Raising a lower bound with T1 and T2 operators, a few at a time: 4 electrons in 4 orbitals of the penta-2,4-dieniminium ion with its C3–H10 bond stretched to 1.40 Å

The penta-2,4-dieniminium ion (C₅H₈N⁺, SMILES C=C/C=C/C=[NH2+], with its heavy atoms numbered from the left), with its C3–H10 bond stretched from 1.08 to 1.40 Å. Bond lengths in Å: C3–C4 1.37; C5–N 1.30. We keep 4 electrons in 4 localized RHF/6-31G orbitals, and freeze the other 40. Filled in the mean field: 1 = π(C5–N), 2 = π(C3–C4–C5). Empty: 3 = π*(C4–C5–N), 4 = π*(C3–C4).

Let a_p and b_p remove an up and a down electron from orbital p, and E_pq = a_p†a_q + b_p†b_q. Then H = Σ h_pq E_pq + ½ Σ (pq|rs) (E_pq E_rs − δ_qr E_ps) is defined by these rounded integrals, with h_pq = h_qp and (pq|rs) = (qp|rs) = (rs|pq). Any others are set to zero. That can drop small repulsion integrals, apart from their mean field, which we add to h. With that and the rounding, this H is only a model of the active space. Energies are in millihartree.
h11 = −1687, h22 = −1463, h33 = −1307, h44 = −973, h12 = −93, h13 = −25, h14 = −36, h23 = 53, h24 = 114, h34 = −56
(11|11) = 558, (11|22) = 229, (11|33) = 412, (11|44) = 181, (22|22) = 419, (22|33) = 337, (22|44) = 390, (33|33) = 502, (33|44) = 253, (44|44) = 491
(12|12) = 12, (13|13) = 95, (14|14) = 9, (23|23) = 64, (24|24) = 95, (34|34) = 18
(11|12) = 22, (11|13) = 101, (11|14) = 43, (11|23) = −55, (11|24) = −34, (11|34) = 19, (22|12) = −7, (22|13) = −50, (22|14) = −8, (22|23) = 44, (22|24) = −43, (22|34) = −37, (33|12) = 38, (33|13) = −39, (33|14) = 17, (33|23) = −67, (33|24) = −60, (33|34) = −5, (44|12) = −25, (44|13) = −34, (44|14) = −28, (44|23) = 59, (44|24) = 53, (44|34) = −16
(12|13) = −13, (12|14) = 3, (12|23) = −24, (12|24) = −9, (12|34) = 4, (13|14) = 18, (13|23) = 12, (13|24) = 8, (13|34) = 11, (14|23) = −4, (14|24) = −18, (23|24) = −9, (23|34) = −22, (24|34) = 29

E₀ is the lowest energy of this finite-basis H for N↑ = 2 up and N↓ = 2 down electrons. Write u_p = a_p†a_p and d_p = b_p†b_p for the occupations. ⟨H⟩ is linear in the moments, the expectation values of normal-ordered products, which make up the reduced density matrices (RDMs). As H is real, we can take the state to be real, so that a product and its adjoint have the same moment. We also average every state over exchanging up and down, so that ⟨d1⟩ = ⟨u1⟩ and so on. Minimizing ⟨H⟩ over all values of the moments that meet a chosen set of necessary conditions is a semidefinite program, and gives a lower bound (the variational 2-RDM method, or bootstrap).

The N-representability conditions that we impose are:
- Sum rules: ⟨(N↑ − 2)X⟩ = ⟨(N↓ − 2)X⟩ = 0, where X is 1, a_p†a_q or b_p†b_q.
- The square O†O has ⟨O†O⟩ ≥ 0 for every real combination O of the operators in a chosen basis, so that their moment matrix ⟨A†B⟩ is positive semidefinite. It has a block for each way of changing N↑ and N↓, up to exchanging them: a†a (with b†b and 1), a†b, aa, ba, a†a†, a†b†, a and a†. Complete blocks give the P (pair), Q (hole pair) and G (particle–hole) conditions.

For a cubic operator O, the three-body terms cancel in the anticommutator {O†, O} = O†O + OO†, which we take as its square. So ⟨{O†, O}⟩ ≥ 0 is one more condition on the same moments (Erdahl). Cubic operators in the basis get blocks of their own, with entries ⟨{A†, B}⟩. The blocks are a†aa (with b†ba) and b†aa, which if complete give the T2 condition, and aaa and baa, which give T1. As in the T2′ condition, block a†aa can also take linear operators L′ and L″, through ⟨(O + L′)†(O + L′) + (O + L″)(O + L″)†⟩ ≥ 0.

This H is small enough to diagonalize, so we do that first. To make a trial state, we take the main kets of the exact lowest state, and optimize and round their amplitudes. This trial state, which we don't normalize, gives an upper bound. In its kets, pq creates the singlet pair a_p†b_q† + a_q†b_p†, and pp creates a_p†b_p†.
ψ = 500|11 22⟩ − 60|11 44⟩ − 53|22 33⟩ − 28|11 33⟩ − 17|12 44⟩ − 17|13 22⟩ − 16|22 34⟩ + 14|11 24⟩ − 11|14 22⟩ + 8|33 44⟩ − 7|22 44⟩ + 6|12 33⟩ + 6|14 23⟩ + 4|13 44⟩ + 3|11 23⟩ − 3|23 44⟩ − 3|24 33⟩ − 2|13 24⟩
Its energy is U ≈ −4459.391, and its correlation energy, counted from its first ket, is 28. The orbitals hold 1.97, 1.96, 0.03 and 0.04 electrons. By the gap we mean U minus the lower bound, and by a gain or loss a rise or fall of the lower bound. We also use E₀ to judge our progress and decide when to stop.

We start with every linear and quadratic operator in the basis. The bound is then −4461.447.

At each step we look for single operators or small groups that would rule out the current minimizer, and shortlist them, mainly by cheap estimates that use ψ. We try each candidate by solving again, and keep the one that raises the bound most per operator. Those that we show or work through are picked afterwards: the winner, and a sample that favours large gains and violations. Choices are made before rounding, and ties or very near ties are broken arbitrarily. Gains, losses and computed bounds follow from the rounded gaps, so a very small gain or loss shows as zero. Moments, matrix entries, weights and other diagnostics are each rounded from unrounded values, so they can disagree in the last digits, or show as zero when small. Numbers are computed in floating point unless they are called proved. Proved bounds are rounded outwards, and the windows between them come from the printed numbers, as do percentages. By the minimizer we mean the optimal moments, taken near their analytic centre if they aren't unique.

The dual solution is a certificate: it writes ⟨H⟩ as the bound plus nonnegative terms, such as weighted squares. A term's slack is its value in ψ, so the slacks add up to the gap and show where the bound, or ψ, falls short. In a tight certificate, an operator's square can therefore have a large weight only if the operator nearly annihilates ψ. A certificate's split into squares isn't unique, so squares that we quote in different places can come from different splits. If a square averages to −v at the minimizer, forcing it up to zero should raise the bound by about kv²/2, where k is its stiffness. A new operator often gains more than that, since it allows other squares too. One extra solve gives the stiffness of every square: 1/k = gᵀ(∇²Φ)⁻¹g, where g is the gradient of that average with respect to the independent moments, and Φ = −μ Σ log det is the interior-point solver's barrier, summed over the blocks and scalar inequalities, at the central path's point with μ = gap/200.

Step 1. The gap is 2.056. We try 22 candidates, and show 8.
(a) The minimizer has ⟨u3d3⟩ = 0.0168 (0.0144 in ψ) and ⟨u1u3⟩ = 0.0018 (0.0033 in ψ). For A = b3†a3a1 and B = b4†a3a2,
⟨{A†, A}⟩ = ⟨u3⟩ + ⟨u1u3⟩ − ⟨u1d3⟩ − ⟨u3d3⟩ = 0.0002
⟨{A†, B}⟩ = −⟨a1†b4†b3a2⟩ = −0.0057, ⟨{B†, B}⟩ = ⟨u4⟩ + ⟨u2u3⟩ − ⟨u2d4⟩ − ⟨u3d4⟩ = 0.022
So O = A + 0.2B has ⟨{O†, O}⟩ = −0.0012, against 0.0010 in ψ.
Adding b3†a3a1 and b4†a3a2 would give the enlarged matrix the lowest eigenvalue −0.0012, whose eigenvector's square has stiffness 180000, which suggests a gain of 0.13. They gain 0.144, though neither helps alone.
(b) The minimizer has ⟨d2a1†a2⟩ = 0.0013 (0.0003 in ψ; coefficient −28 in ⟨H⟩) and ⟨a1†b1†b4a4⟩ = −0.006 (−0.014 in ψ; coefficient 18 in ⟨H⟩). For A = b1†a4a2, B = b2†a4a2, C = b2†a4a1 and D = b4†a2a1,
⟨{A†, A}⟩ = ⟨u1⟩ − ⟨u1d2⟩ − ⟨u1d4⟩ + ⟨u2u4⟩ = 0.0020
⟨{A†, B}⟩ = ⟨a1†a2⟩ − ⟨d2a1†a2⟩ − ⟨d4a1†a2⟩ = −0.0015, ⟨{B†, B}⟩ = ⟨u2⟩ + ⟨u2u4⟩ − ⟨u2d2⟩ − ⟨u2d4⟩ = 0.0004
⟨{A†, C}⟩ = −⟨a1†b1†b2a2⟩ = −0.0067, ⟨{B†, C}⟩ = ⟨u4a1†a2⟩ − ⟨d2a1†a2⟩ = 0.0032, ⟨{C†, C}⟩ = ⟨u2⟩ + ⟨u1u4⟩ − ⟨u1d2⟩ − ⟨u2d4⟩ = 0.022
⟨{A†, D}⟩ = ⟨a1†b1†b4a4⟩ = −0.006, ⟨{B†, D}⟩ = ⟨a1†b2†b4a4⟩ = 0.036, ⟨{C†, D}⟩ = −⟨a2†b2†b4a4⟩ = 0.121, ⟨{D†, D}⟩ = ⟨u4⟩ + ⟨u1u2⟩ − ⟨u1d4⟩ − ⟨u2d4⟩ = 0.97
So O = A + 0.9B + 0.7C − 0.1D has ⟨{O†, O}⟩ = −0.0075, against 0.0017 in ψ.
Adding b1†a4a2, b2†a4a1, b2†a4a2 and b4†a2a1 would give eigenvalue −0.0034 and stiffness 130000, so we expect 0.75. They gain 0.603.
(c) The minimizer has ⟨u3d3⟩ = 0.0168 (0.0144 in ψ) and ⟨u1u3⟩ = 0.0018 (0.0033 in ψ). For A = b3†a3a1 and B = b1†a4a3,
⟨{A†, A}⟩ = ⟨u3⟩ + ⟨u1u3⟩ − ⟨u1d3⟩ − ⟨u3d3⟩ = 0.0002
⟨{A†, B}⟩ = ⟨a1†b1†b4a3⟩ = −0.034, ⟨{B†, B}⟩ = ⟨u1⟩ − ⟨u1d3⟩ − ⟨u1d4⟩ + ⟨u3u4⟩ = 0.97
So O = A + 0.03B has ⟨{O†, O}⟩ = −0.0010, against 0.00036 in ψ.
Adding b1†a4a3 and b3†a3a1 would give eigenvalue −0.0010 and stiffness 310000, so we expect 0.16. They gain 0.137, though neither helps alone.
Gains from other candidates: b1†a4a3, b3†a3a1, b3†a4a1 and b4†a3a1 → 0.496; b2†a2a1, b3†a3a1 and b4†a3a2 → 0.270; b1a2a1, b3a3a2, b3a4a2 and b4a4a2 → 0.496; b1a2a1 and b3a4a2 → 0.137; b1a3a1, b2a3a1, b2a3a2 and b4a4a3 → 0.603.
We keep b1†a4a2, b2†a4a1, b2†a4a2 and b4†a2a1. To see why b2†a4a1 and b4†a2a1 go together, note that b2†a4a1|11 44⟩ = −b4†a2a1|11 22⟩. These kets have amplitudes −60 and 500 in ψ, so they cancel in b2†a4a1 − 0.12 b4†a2a1. Its square averages to 0.012 in ψ, against 0.027 for b2†a4a1 alone. The new certificate has b4†a2a1 in the square of b1†a4a2 + 0.89 b2†a4a2 + 0.52 b2†a4a1 − 0.09 b4†a2a1, with weight 132, and its cross terms with b4†a2a1 supply −21 of the coefficient −72 of ⟨a1†b2†b4a4⟩ in ⟨H⟩.

Step 2. The gap is 1.453. We try 27 candidates, and show 10.
Terms with most slack, taking at most one from each block: the square of b3a3 + 0.39 b4a2 + 0.39 b2a4 − 0.36 b3a2 + … with weight 168 has 0.25; the square of a2†a3 + b2†b3 + 0.54 u4 − 1 + … with weight 57 has 0.24; the square of a2†b2 − 0.94 a2†b3 − 0.79 a1†b3 − 0.79 a2†b1 + … with weight 40 has 0.18.
(a) The minimizer has ⟨u1a2†a3⟩ = 0.0069 (0.0056 in ψ; coefficient −168 in ⟨H⟩). For A = b2†a3a1, B = b2†a2a1 and C = b3†a2a1,
⟨{A†, A}⟩ = ⟨u2⟩ + ⟨u1u3⟩ − ⟨u1d2⟩ − ⟨u2d3⟩ = 0.0042
⟨{A†, B}⟩ = ⟨u1a2†a3⟩ − ⟨d2a2†a3⟩ = 0.0017, ⟨{B†, B}⟩ = ⟨u2⟩ + ⟨u1u2⟩ − ⟨u1d2⟩ − ⟨u2d2⟩ = 0.0013
⟨{A†, C}⟩ = −⟨a2†b2†b3a3⟩ = 0.055, ⟨{B†, C}⟩ = ⟨a2†a3⟩ − ⟨d1a2†a3⟩ − ⟨d2a2†a3⟩ = −0.006, ⟨{C†, C}⟩ = ⟨u3⟩ + ⟨u1u2⟩ − ⟨u1d3⟩ − ⟨u2d3⟩ = 0.97
So O = A − 0.9B − 0.06C has ⟨{O†, O}⟩ = −0.0016, against 0.0019 in ψ.
Adding b2†a2a1, b2†a3a1 and b3†a2a1 would give eigenvalue −0.0018 and stiffness 170000, so we expect 0.28. They gain 0.462, and separately they gain 0.003, 0.175 and 0.144.
(b) The minimizer has ⟨u3d4⟩ = 0.005 (0.002 in ψ) and ⟨a2†a3⟩ = 0.0055 (0.0048 in ψ; coefficient 212 in ⟨H⟩). For A = b2†a4a2, B = b3†a4a2, C = b1†a3a2 and D = b2†a4a3,
⟨{A†, A}⟩ = ⟨u2⟩ + ⟨u2u4⟩ − ⟨u2d2⟩ − ⟨u2d4⟩ = 0.00190
⟨{A†, B}⟩ = ⟨a2†a3⟩ − ⟨d2a2†a3⟩ − ⟨d4a2†a3⟩ = 0.00130, ⟨{B†, B}⟩ = ⟨u3⟩ + ⟨u2u4⟩ − ⟨u2d3⟩ − ⟨u3d4⟩ = 0.00430
⟨{A†, C}⟩ = −⟨a1†b4†b3a2⟩ = −0.0050, ⟨{B†, C}⟩ = −⟨a1†b4†b3a3⟩ = −0.0028, ⟨{C†, C}⟩ = ⟨u1⟩ − ⟨u1d2⟩ − ⟨u1d3⟩ + ⟨u2u3⟩ = 0.023
⟨{A†, D}⟩ = −⟨d2a2†a3⟩ + ⟨u4a2†a3⟩ = −0.0065, ⟨{B†, D}⟩ = −⟨a2†b2†b3a3⟩ = 0.0554, ⟨{C†, D}⟩ = ⟨a1†b4†b2a2⟩ = −0.003, ⟨{D†, D}⟩ = ⟨u2⟩ − ⟨u2d3⟩ − ⟨u2d4⟩ + ⟨u3u4⟩ = 0.97
So O = A − B + 0.1C + 0.06D has ⟨{O†, O}⟩ = −0.00058, against 0.0029 in ψ.
Adding b1†a3a2, b2†a4a3 and b3†a4a2 would give eigenvalue −0.0022 and stiffness 180000, so we expect 0.44. They gain 0.537, and separately they gain 0.130, 0.016 and 0.005.
Gains from other candidates: b1†a3a1 → 0.086; b1†a4a1 → 0.003; b1†a3a2 → 0.130; b2†a2a1 → 0.003; b2†a2a1 and b4†a3a2 → 0.056; b2†a3a1 → 0.175; b3†a2a1 → 0.144; b3†a4a3 → 0.103.
We keep b1†a3a2, b2†a4a3 and b3†a4a2. Note that (b3†a4a2)†|11 33⟩ = −(b2†a4a3)†|11 22⟩. These kets have amplitudes −28 and 500 in ψ, so they cancel in the adjoint of b3†a4a2 − 0.056 b2†a4a3. Its square averages to 0.0019 in ψ, against 0.0049 for b3†a4a2 alone. The new certificate has b2†a4a3 in the square of b1†a4a2 + 0.9 b3†a4a2 − 0.9 b2†a4a2 − 0.08 b2†a4a3 + …, with weight 119.

Step 3. The gap is 0.916. We try 23 candidates, and show 7.
Slack in each block or other part of the certificate, leaving out any that rounds to zero: a†a 0.30, a†b 0.03, aa 0.03, ba 0.17, a†a† 0.03, a†b† 0.17, b†aa 0.19.
Terms with most slack: the square of a2†a3 + b2†b3 − 0.64 a1†a4 − 0.74 + … with weight 58 has 0.15; the square of b2†a4a2 − 0.64 b3†a4a2 − 0.25 b1†a4a2 − 0.21 b2†a4a1 + … with weight 199 has 0.14.
The minimizer has ⟨u3d4⟩ = 0.0038 (0.0015 in ψ) and ⟨a1†b3†b4a3⟩ = 0.0001 (0.0010 in ψ; coefficient 44 in ⟨H⟩). For A = b3†a4a3, B = b4†a4a1, C = b1†a3a2 and D = b1†a4a3,
⟨{A†, A}⟩ = ⟨u3⟩ + ⟨u3u4⟩ − ⟨u3d3⟩ − ⟨u3d4⟩ = 0.0025
⟨{A†, B}⟩ = −⟨a1†b3†b4a3⟩ = −0.00011, ⟨{B†, B}⟩ = ⟨u4⟩ + ⟨u1u4⟩ − ⟨u1d4⟩ − ⟨u4d4⟩ = 0.0021
⟨{A†, C}⟩ = ⟨a1†b4†b2a3⟩ = 0.0040, ⟨{B†, C}⟩ = 0, ⟨{C†, C}⟩ = ⟨u1⟩ − ⟨u1d2⟩ − ⟨u1d3⟩ + ⟨u2u3⟩ = 0.025
⟨{A†, D}⟩ = ⟨a1†a3⟩ − ⟨d3a1†a3⟩ − ⟨d4a1†a3⟩ = −0.0359, ⟨{B†, D}⟩ = −⟨a1†b1†b4a3⟩ = 0.0341, ⟨{C†, D}⟩ = ⟨d1a2†a4⟩ − ⟨u3a2†a4⟩ = 0.023, ⟨{D†, D}⟩ = ⟨u1⟩ − ⟨u1d3⟩ − ⟨u1d4⟩ + ⟨u3u4⟩ = 0.96
So O = A − 0.8B − 0.2C + 0.07D has ⟨{O†, O}⟩ = −0.0014, against 0.00051 in ψ.
Adding b1†a4a3, b3†a4a3 and b4†a4a1 would give eigenvalue −0.0020 and stiffness 110000, so we expect 0.22. They gain 0.218, and separately they gain 0.030, 0.112 and 0.003.
Other candidates:
add | lowest eigenvector of the enlarged matrix | eigenvalue −v | eigenvector's square in ψ | k | kv²/2 | gain
b1†a4a1 | 0.6 b1†a4a2 + 0.5 b2†a4a2 + 0.4 b1†a4a1 + 0.4 b2†a4a1 + … | −0.00030 | 0.00023 | 210000 | 0.009 | 0.019
b2†a3a1 | 0.5 b1†a4a2 + 0.5 b2†a4a2 + 0.5 b2†a3a1 + 0.4 b2†a4a1 + … | −0.00042 | 0.00022 | 530000 | 0.047 | 0.075
b3†a4a1 | 0.8 b3†a4a2 − 0.5 b2†a4a2 − 0.3 b1†a4a2 − 0.2 b3†a4a1 + … | −0.0010 | 0.00036 | 440000 | 0.22 | 0.186
b3†a4a3 | 0.6 b2†a4a2 − 0.6 b3†a4a3 − 0.6 b3†a4a2 + 0.1 b1†a3a2 + … | −0.0012 | 0.00072 | 150000 | 0.11 | 0.112
b4†a3a2 | 0.8 b2†a4a2 − 0.5 b3†a4a2 − 0.2 b1†a4a2 − 0.09 b4†a3a2 + … | −0.000075 | 0.00031 | 3700000 | 0.010 | 0.017
b4†a4a3 | 0.6 b4†a4a3 + 0.4 b3†a4a2 + 0.4 b1†a4a2 + 0.4 b2†a4a1 + … | −0.00071 | 0.00054 | 240000 | 0.060 | 0.079
We keep b3†a4a1, which takes two electrons from π(C5–N) and π*(C3–C4) and puts one into π*(C4–C5–N).

Step 4. The gap is 0.730. We try 22 candidates, and show 7.
add | eigenvector | −v | in ψ | k | kv²/2 | gain
b1†a4a1 | 0.7 b1†a4a1 + 0.7 b3†a4a2 − 0.3 b3†a4a1 − 0.1 b2†a4a2 + … | −0.0011 | 0.00016 | 210000 | 0.13 | 0.124
b1†a4a3 | 0.9 b3†a4a2 + 0.3 b1†a4a2 − 0.3 b3†a4a1 + 0.03 b1†a4a3 + … | −0.00034 | 0.00013 | 1800000 | 0.10 | 0.116
b2†a2a1 | 0.7 b2†a2a1 − 0.6 b2†a4a2 + 0.2 b2†a4a1 − 0.2 b1†a3a2 + … | −0.0011 | 0.00008 | 76000 | 0.046 | 0.051
b2†a3a1 | 0.6 b1†a4a2 + 0.4 b2†a3a1 + 0.4 b2†a4a1 + 0.4 b2†a4a2 + … | −0.00042 | 0.000089 | 770000 | 0.068 | 0.100
b3†a4a3 | 0.7 b2†a4a2 − 0.7 b3†a4a3 − 0.2 b3†a4a2 + 0.2 b1†a3a2 + … | −0.0012 | 0.00064 | 110000 | 0.079 | 0.071
b4†a4a1 | 0.7 b3†a4a2 + 0.6 b4†a4a1 − 0.3 b3†a4a1 − 0.3 b1†a4a2 + … | −0.00076 | 0.00019 | 220000 | 0.064 | 0.076
b4†a4a2 | 0.6 b1†a4a2 + 0.6 b4†a4a2 + 0.4 b2†a4a1 + 0.2 b3†a4a1 + … | −0.00083 | 0.00031 | 140000 | 0.048 | 0.054
We keep b1†a4a1, which takes two electrons from π(C5–N) and π*(C3–C4) and puts one into π(C5–N).

Step 5. The gap is 0.606. We try 23 candidates, and show 8.
Terms with most slack: the square of b3†a4a2 − 0.96 b2†a4a2 − 0.27 b3†a4a1 + 0.16 b1†a4a1 + … with weight 235 has 0.11; the square of a2†a3 + b2†b3 − 0.62 a1†a4 − 0.62 b1†b4 + … with weight 58 has 0.09.
(a) The minimizer has ⟨d2a3†a4⟩ = 0.0060 (0.0050 in ψ; coefficient −148 in ⟨H⟩). For A = b1†a4a2, B = b2†a3a1, C = b2†a4a1 and D = b4†a2a1,
⟨{A†, A}⟩ = ⟨u1⟩ − ⟨u1d2⟩ − ⟨u1d4⟩ + ⟨u2u4⟩ = 0.00399
⟨{A†, B}⟩ = 0, ⟨{B†, B}⟩ = ⟨u2⟩ + ⟨u1u3⟩ − ⟨u1d2⟩ − ⟨u2d3⟩ = 0.00429
⟨{A†, C}⟩ = −⟨a1†b1†b2a2⟩ = −0.00642, ⟨{B†, C}⟩ = ⟨u1a3†a4⟩ − ⟨d2a3†a4⟩ = −0.00545, ⟨{C†, C}⟩ = ⟨u2⟩ + ⟨u1u4⟩ − ⟨u1d2⟩ − ⟨u2d4⟩ = 0.02539
⟨{A†, D}⟩ = ⟨a1†b1†b4a4⟩ = −0.0124, ⟨{B†, D}⟩ = −⟨a2†b2†b4a3⟩ = −0.0050, ⟨{C†, D}⟩ = −⟨a2†b2†b4a4⟩ = 0.1177, ⟨{D†, D}⟩ = ⟨u4⟩ + ⟨u1u2⟩ − ⟨u1d4⟩ − ⟨u2d4⟩ = 0.964
So O = A + 0.9B + 0.8C − 0.08D has ⟨{O†, O}⟩ = −0.00060, against 0.00063 in ψ.
Adding b2†a3a1 would give eigenvalue −0.00045 and stiffness 670000, so we expect 0.068. It gains 0.104.
(b) The minimizer has ⟨d2a3†a4⟩ = 0.0060 (0.0050 in ψ; coefficient −148 in ⟨H⟩) and ⟨u3⟩ = 0.0182 (0.0170 in ψ). For A = b3a2a1 and B = b4a2a1,
⟨{A†, A}⟩ = 1 − ⟨u1⟩ − ⟨u2⟩ − ⟨u3⟩ + ⟨u1u2⟩ + ⟨u1d3⟩ + ⟨u2d3⟩ = 0.00180
⟨{A†, B}⟩ = −⟨a3†a4⟩ + ⟨d1a3†a4⟩ + ⟨d2a3†a4⟩ = 0.00207, ⟨{B†, B}⟩ = 1 − ⟨u1⟩ − ⟨u2⟩ − ⟨u4⟩ + ⟨u1u2⟩ + ⟨u1d4⟩ + ⟨u2d4⟩ = 0.00193
So O = A − B has ⟨{O†, O}⟩ = −0.00041, against 0.0017 in ψ.
Adding b3a2a1 and b4a2a1 would give eigenvalue −0.00020 and stiffness 130000, so we expect 0.003. They gain 0.002, though neither helps alone.
Gains from other candidates: b1†a4a3, b3†a3a2 and b3†a4a3 → 0.294; b2†a2a1 → 0.045; b2†a3a2 → 0.033; b3†a3a1 → 0.017; b3†a3a2 → 0.077; b3†a4a3 → 0.052.
We keep b2†a3a1, which takes two electrons from π(C5–N) and π*(C4–C5–N) and puts one into π(C3–C4–C5). Since b2†a3a1 takes an electron from the nearly empty π*(C4–C5–N), and its adjoint puts an electron into the nearly full π(C5–N), both nearly annihilate ψ, and its square averages to only 0.0047 there. The new certificate has b2†a3a1 in the square of b1†a4a2 + 0.66 b2†a4a1 + 0.61 b2†a4a2 + 0.48 b2†a3a1 + …, with weight 173, and its cross terms with b2†a3a1 supply −108 of the coefficient −148 of ⟨d2a3†a4⟩ in ⟨H⟩.

Step 6. The gap is 0.502. We try 22 candidates, and show 9.
(a) The minimizer has ⟨u2a1†a4⟩ = −0.0221 (−0.0189 in ψ; coefficient 4 in ⟨H⟩). For A = b2†a2a1, B = b2†a4a2 and C = b4†a2a1,
⟨{A†, A}⟩ = ⟨u2⟩ + ⟨u1u2⟩ − ⟨u1d2⟩ − ⟨u2d2⟩ = 0.00120
⟨{A†, B}⟩ = −⟨u2a1†a4⟩ + ⟨d2a1†a4⟩ = −0.00001, ⟨{B†, B}⟩ = ⟨u2⟩ + ⟨u2u4⟩ − ⟨u2d2⟩ − ⟨u2d4⟩ = 0.0019
⟨{A†, C}⟩ = ⟨a2†a4⟩ − ⟨d1a2†a4⟩ − ⟨d2a2†a4⟩ = −0.0269, ⟨{B†, C}⟩ = ⟨a1†b2†b4a4⟩ = 0.0345, ⟨{C†, C}⟩ = ⟨u4⟩ + ⟨u1u2⟩ − ⟨u1d4⟩ − ⟨u2d4⟩ = 0.96
So O = A − 0.9B + 0.06C has ⟨{O†, O}⟩ = −0.00074, against 0.0010 in ψ.
Adding b2†a2a1 would give eigenvalue −0.0011 and stiffness 140000, so we expect 0.085. It gains 0.062.
(b) The minimizer has ⟨u3d4⟩ = 0.0028 (0.0015 in ψ) and ⟨a2†b3†b2a3⟩ = −0.0003 (0.0004 in ψ; coefficient 128 in ⟨H⟩). For A = b3†a4a3, B = b2†a4a2, C = b1†a3a2 and D = b1†a4a3,
⟨{A†, A}⟩ = ⟨u3⟩ + ⟨u3u4⟩ − ⟨u3d3⟩ − ⟨u3d4⟩ = 0.00163
⟨{A†, B}⟩ = −⟨a2†b3†b2a3⟩ = 0.00034, ⟨{B†, B}⟩ = ⟨u2⟩ + ⟨u2u4⟩ − ⟨u2d2⟩ − ⟨u2d4⟩ = 0.0019
⟨{A†, C}⟩ = ⟨a1†b4†b2a3⟩ = 0.0036, ⟨{B†, C}⟩ = −⟨a1†b4†b3a2⟩ = −0.0043, ⟨{C†, C}⟩ = ⟨u1⟩ − ⟨u1d2⟩ − ⟨u1d3⟩ + ⟨u2u3⟩ = 0.025
⟨{A†, D}⟩ = ⟨a1†a3⟩ − ⟨d3a1†a3⟩ − ⟨d4a1†a3⟩ = −0.035, ⟨{B†, D}⟩ = −⟨a1†b2†b3a2⟩ = 0.000, ⟨{C†, D}⟩ = ⟨d1a2†a4⟩ − ⟨u3a2†a4⟩ = 0.022, ⟨{D†, D}⟩ = ⟨u1⟩ − ⟨u1d3⟩ − ⟨u1d4⟩ + ⟨u3u4⟩ = 0.96
So O = A − 0.5B − 0.3C + 0.04D has ⟨{O†, O}⟩ = −0.0012, against 0.00065 in ψ.
Adding b1†a4a3 and b3†a4a3 would give eigenvalue −0.0013 and stiffness 110000, so we expect 0.093. They gain 0.197, and separately they gain 0.069 and 0.048.
Gains from other candidates: b1†a2a1 → 0.032; b1†a3a1 → 0.074; b1†a4a3, b3†a3a2 and b3†a4a3 → 0.269; b1†a4a3, b3†a4a3 and b4†a4a2 → 0.275; b3†a3a1 → 0.059; b3†a3a2 → 0.037; b4†a4a2 → 0.070.
We keep b1†a4a3 and b3†a4a3. Note that (b3†a4a3)†|13 22⟩ = (b1†a4a3)†|11 22⟩. These kets have amplitudes −17 and 500 in ψ, so they cancel in the adjoint of b3†a4a3 + 0.034 b1†a4a3. Its square averages to 0.00058 in ψ, against 0.0017 for b3†a4a3 alone.

Step 7. The gap is 0.305. We try 20 candidates, and show 6.
Terms with most slack: the square of b3†a4a2 + 0.71 b3†a4a3 − 0.56 b2†a4a2 − 0.28 b3†a4a1 + … with weight 261 has 0.05; the square of a2†b2† − 0.4 a1†b3† − 0.4 a3†b1† − 0.34 a1†b2† + … with weight 107 has 0.045.
add | eigenvector | −v | in ψ | k | kv²/2 | gain
b2†a3a2 | 0.6 b2†a3a2 + 0.6 b2†a4a2 + 0.4 b1†a4a2 − 0.1 b3†a4a2 + … | −0.00028 | 0.000015 | 420000 | 0.016 | 0.024
b3†a3a2 | 0.6 b2†a4a2 + 0.4 b3†a3a2 − 0.4 b3†a4a2 − 0.4 b3†a4a3 + … | −0.00035 | 0.000023 | 460000 | 0.028 | 0.072
b4†a4a1 | 0.8 b4†a4a1 + 0.3 b2†a4a2 − 0.3 b2†a4a1 − 0.3 b1†a4a2 + … | −0.00053 | 0.000019 | 200000 | 0.028 | 0.047
b4†a4a2 | 0.6 b4†a4a2 + 0.5 b1†a4a2 + 0.5 b3†a4a3 − 0.3 b2†a4a2 + … | −0.00058 | 0.000071 | 240000 | 0.040 | 0.078
b4†a4a3 | 0.7 b4†a4a3 − 0.6 b3†a4a3 − 0.2 b1†a4a1 + 0.2 b2†a4a1 + … | −0.00044 | 0.000020 | 470000 | 0.045 | 0.069
b1a2a1, b2a3a2, b4a3a2 | b4a3a2 − 0.2 b2a3a2 − 0.03 b1a2a1 | −0.000042 | 0.00021 | 650000 | 0.001 | 0.000
We keep b4†a4a2, which takes two electrons from π(C3–C4–C5) and π*(C3–C4) and puts one into π*(C3–C4).

Step 8. The gap is 0.227. We try 17 candidates, and show 8.
Slack by part: a†a 0.104, a†b 0.023, aa 0.011, ba 0.018, a†a† 0.011, a†b† 0.024, b†aa 0.036.
Terms with most slack: the square of a2†a4 + b2†b4 − 0.45 a2†a3 − 0.45 b2†b3 + … with weight 87 has 0.035; the square of b3†a4a2 − 0.43 b2†a4a2 − 0.33 b3†a4a1 + 0.31 b1†a4a1 + … with weight 345 has 0.022; the square of a1†b1† + 0.58 a2†b2† + 0.14 a3†b3† + 0.13 a1†b2† + … with weight 289 has 0.018.
(a) The minimizer has ⟨d2a1†a4⟩ = −0.0208 (−0.0199 in ψ; coefficient −32 in ⟨H⟩) and ⟨u3⟩ = 0.01738 (0.01704 in ψ). For A = b2a4a3, B = b2a3a1 and C = b4a4a1,
⟨{A†, A}⟩ = 1 − ⟨u2⟩ − ⟨u3⟩ − ⟨u4⟩ + ⟨u2d3⟩ + ⟨u2d4⟩ + ⟨u3u4⟩ = 0.00133
⟨{A†, B}⟩ = ⟨a1†a4⟩ − ⟨u3a1†a4⟩ − ⟨d2a1†a4⟩ = 0.00110, ⟨{B†, B}⟩ = 1 − ⟨u1⟩ − ⟨u2⟩ − ⟨u3⟩ + ⟨u1u3⟩ + ⟨u1d2⟩ + ⟨u2d3⟩ = 0.00169
⟨{A†, C}⟩ = ⟨a1†b4†b2a3⟩ = 0.0029, ⟨{B†, C}⟩ = ⟨a2†b3†b4a4⟩ = −0.0030, ⟨{C†, C}⟩ = 1 − ⟨u1⟩ − 2⟨u4⟩ + ⟨u1u4⟩ + ⟨u1d4⟩ + ⟨u4d4⟩ = 0.027
So O = A − 0.9B − 0.2C has ⟨{O†, O}⟩ = −0.00044, against 0.00013 in ψ.
Adding b2a3a1, b4a4a1 and b2a4a3 would give eigenvalue −0.00024 and stiffness 160000, so we expect 0.005. They gain 0.005, though none of them helps alone.
(b) The minimizer has ⟨d4a3†a4⟩ = 0.0003 (0.0007 in ψ; coefficient −64 in ⟨H⟩) and ⟨u4d4⟩ = 0.01699 (0.01670 in ψ). For A = b4†a4a3, B = b3†a4a3, C = b2†a4a1 and D = b2†a4a3,
⟨{A†, A}⟩ = ⟨u4⟩ + ⟨u3u4⟩ − ⟨u3d4⟩ − ⟨u4d4⟩ = 0.00175
⟨{A†, B}⟩ = ⟨a3†a4⟩ − ⟨d3a3†a4⟩ − ⟨d4a3†a4⟩ = 0.00118, ⟨{B†, B}⟩ = ⟨u3⟩ + ⟨u3u4⟩ − ⟨u3d3⟩ − ⟨u3d4⟩ = 0.00181
⟨{A†, C}⟩ = −⟨a1†b4†b2a3⟩ = −0.00292, ⟨{B†, C}⟩ = −⟨a1†b3†b2a3⟩ = 0.00077, ⟨{C†, C}⟩ = ⟨u2⟩ + ⟨u1u4⟩ − ⟨u1d2⟩ − ⟨u2d4⟩ = 0.0268
⟨{A†, D}⟩ = ⟨a2†a4⟩ − ⟨d3a2†a4⟩ − ⟨d4a2†a4⟩ = 0.0266, ⟨{B†, D}⟩ = ⟨a2†a3⟩ − ⟨d3a2†a3⟩ − ⟨d4a2†a3⟩ = 0.0050, ⟨{C†, D}⟩ = ⟨u4a1†a3⟩ − ⟨d2a1†a3⟩ = 0.028, ⟨{D†, D}⟩ = ⟨u2⟩ − ⟨u2d3⟩ − ⟨u2d4⟩ + ⟨u3u4⟩ = 0.96
So O = A − 0.6B + 0.2C − 0.03D has ⟨{O†, O}⟩ = −0.00018, against 0.00024 in ψ.
Adding b4†a4a3 would give eigenvalue −0.00041 and stiffness 470000, so we expect 0.040. It gains 0.069.
Gains from other candidates: b1†a3a1 → 0.045; b2†a2a1 → 0.046; b2†a3a2 → 0.019; b3†a2a1 → 0.060; b4†a4a1 → 0.067; b4†a3a2 → 0.054.
We keep b4†a4a3, which takes two electrons from π*(C4–C5–N) and π*(C3–C4) and puts one into π*(C3–C4). The new certificate has b4†a4a3 in the square of b4†a4a3 − 0.52 b3†a4a3 + 0.33 b1†a4a2 + 0.12 b4†a4a2 + …, with weight 240, and its cross terms with b4†a4a3 supply 58 of the coefficient 120 of ⟨u4a2†a3⟩ in ⟨H⟩.

Step 9. The gap is 0.158. We try 17 candidates, and show 10.
Slack by part: a†a 0.042, a†b 0.041, aa 0.002, ba 0.025, a†a† 0.003, a†b† 0.021, b†aa 0.024.
Terms with most slack: the square of a2†b4 − 0.57 a2†b3 − 0.51 a1†b4 − 0.16 a4†b3 + … with weight 200 has 0.029; the square of a1†b1† + 0.41 a2†b2† + 0.16 a1†b2† + 0.16 a2†b1† + … with weight 477 has 0.016.
(a) The minimizer has ⟨d2a1†a4⟩ = −0.0210 (−0.0199 in ψ; coefficient −32 in ⟨H⟩) and ⟨u3a1†a4⟩ = −0.0004 (0.0000 in ψ; coefficient 24 in ⟨H⟩). For A = b2a4a3, B = b2a3a1 and C = b4a4a1,
⟨{A†, A}⟩ = 1 − ⟨u2⟩ − ⟨u3⟩ − ⟨u4⟩ + ⟨u2d3⟩ + ⟨u2d4⟩ + ⟨u3u4⟩ = 0.00128
⟨{A†, B}⟩ = ⟨a1†a4⟩ − ⟨u3a1†a4⟩ − ⟨d2a1†a4⟩ = 0.00119, ⟨{B†, B}⟩ = 1 − ⟨u1⟩ − ⟨u2⟩ − ⟨u3⟩ + ⟨u1u3⟩ + ⟨u1d2⟩ + ⟨u2d3⟩ = 0.00162
⟨{A†, C}⟩ = ⟨a1†b4†b2a3⟩ = 0.0027, ⟨{B†, C}⟩ = ⟨a2†b3†b4a4⟩ = −0.0029, ⟨{C†, C}⟩ = 1 − ⟨u1⟩ − 2⟨u4⟩ + ⟨u1u4⟩ + ⟨u1d4⟩ + ⟨u4d4⟩ = 0.027
So O = A − 0.9B − 0.2C has ⟨{O†, O}⟩ = −0.00059, against 0.00013 in ψ.
Adding b2a3a1, b4a4a1 and b2a4a3 would give eigenvalue −0.00030 and stiffness 210000, so we expect 0.009. They gain 0.012, though none of them helps alone.
(b) The minimizer has ⟨d2a1†a4⟩ = −0.0210 (−0.0199 in ψ; coefficient −32 in ⟨H⟩). For A = b2†a2a1, B = b2†a4a2, C = b4†a4a2 and D = b2†a4a3,
⟨{A†, A}⟩ = ⟨u2⟩ + ⟨u1u2⟩ − ⟨u1d2⟩ − ⟨u2d2⟩ = 0.00128
⟨{A†, B}⟩ = −⟨u2a1†a4⟩ + ⟨d2a1†a4⟩ = −0.00119, ⟨{B†, B}⟩ = ⟨u2⟩ + ⟨u2u4⟩ − ⟨u2d2⟩ − ⟨u2d4⟩ = 0.00162
⟨{A†, C}⟩ = ⟨a1†b4†b2a4⟩ = −0.00001, ⟨{B†, C}⟩ = ⟨a2†a4⟩ − ⟨d2a2†a4⟩ − ⟨d4a2†a4⟩ = 0.00092, ⟨{C†, C}⟩ = ⟨u4⟩ + ⟨u2u4⟩ − ⟨u2d4⟩ − ⟨u4d4⟩ = 0.0018
⟨{A†, D}⟩ = ⟨a1†a2†a4a3⟩ = −0.0159, ⟨{B†, D}⟩ = −⟨d2a2†a3⟩ + ⟨u4a2†a3⟩ = −0.0057, ⟨{C†, D}⟩ = −⟨a2†b2†b4a3⟩ = −0.003, ⟨{D†, D}⟩ = ⟨u2⟩ − ⟨u2d3⟩ − ⟨u2d4⟩ + ⟨u3u4⟩ = 0.96
So O = A + 0.9B − 0.4C + 0.02D has ⟨{O†, O}⟩ = −0.00033, against 0.00022 in ψ.
Adding b2†a2a1 would give eigenvalue −0.00047 and stiffness 300000, so we expect 0.033. It gains 0.041.
Gains from other candidates: b1†a2a1 → 0.028; b2†a3a2 → 0.033; b3†a2a1 → 0.028; b3†a3a1 → 0.043; b4†a3a1 → 0.037; b4†a4a1 → 0.068; b4†a3a2 → 0.034; b3a2a1, b1a4a1 and b3a4a2 → 0.002.
We keep b4†a4a1, which takes two electrons from π(C5–N) and π*(C3–C4) and puts one into π*(C3–C4). Note that (b4†a4a1)†|22 34⟩ = −(b1†a4a3)†|11 22⟩. These kets have amplitudes −16 and 500 in ψ, so they cancel in the adjoint of b4†a4a1 − 0.032 b1†a4a3. Its square averages to 0.00083 in ψ, against 0.0018 for b4†a4a1 alone. The new certificate has b4†a4a1 in the square of b4†a4a1 − 0.21 b4†a4a3 + 0.17 b3†a4a2 − 0.13 b2†a4a1 + …, with weight 269.

With 15 operators added, the bound is −4459.481 and the gap is 0.090. We stop here, because little is left to gain in this way.

To judge what completing one block would gain, we can add up kv²/2 over the negative eigenvectors that it would have at the last minimizer:
block | lowest eigenvalue | Σ kv²/2 | gain
a†aa | −0.00056 | 0.21 | 0.057
b†aa | −0.00030 | 0.054 | 0.036
aaa | 0 | 0 | 0.000
baa | −0.00030 | 0.054 | 0.036
Completing every cubic block would leave a gap of 0.033.

The sum-of-squares certificate for the conditions that we chose, rounded to rational numbers and verified in exact arithmetic, proves E₀ ≥ −4459.481. These are some of its main squares:
weight | operator | slack
613 | a1†b1† + 0.21 a1†b3† + 0.21 a3†b1† + 0.14 a1†b2† + … | 0.007
624 | b3†a4a2 − 0.31 b2†a4a2 − 0.27 b3†a4a1 − 0.21 b2†a3a1 + … | 0.013
286 | b3†a4a3 − 0.38 b4†a4a3 − 0.22 b1†a4a1 − 0.21 b2†a4a2 + … | 0.004
266 | b4†a4a1 − 0.2 b4†a4a3 − 0.12 b2†a4a1 + 0.08 b2†a4a2 + … | 0.005
179 | b2†a4a2 − 0.23 b4†a4a2 − 0.19 b2†a4a1 + 0.14 b1†a3a2 + … | 0.002
89 | b1†a4a2 + 0.66 b2†a4a1 + 0.54 b4†a4a3 + 0.31 b4†a4a2 + … | 0.001
Since b1†a4a2 puts an electron into the nearly full π(C5–N), and its adjoint puts an electron into the nearly full π(C3–C4–C5), both nearly annihilate ψ, and its square averages to only 0.0043 there.

With the trial state, we have proved −4459.481 ≤ E₀ ≤ −4459.390, a window of 0.091, or 0.33% of ψ's correlation energy. Our earlier diagonalization gave E₀ ≈ −4459.424, so the lower bound is off by 0.057 and the upper by 0.034.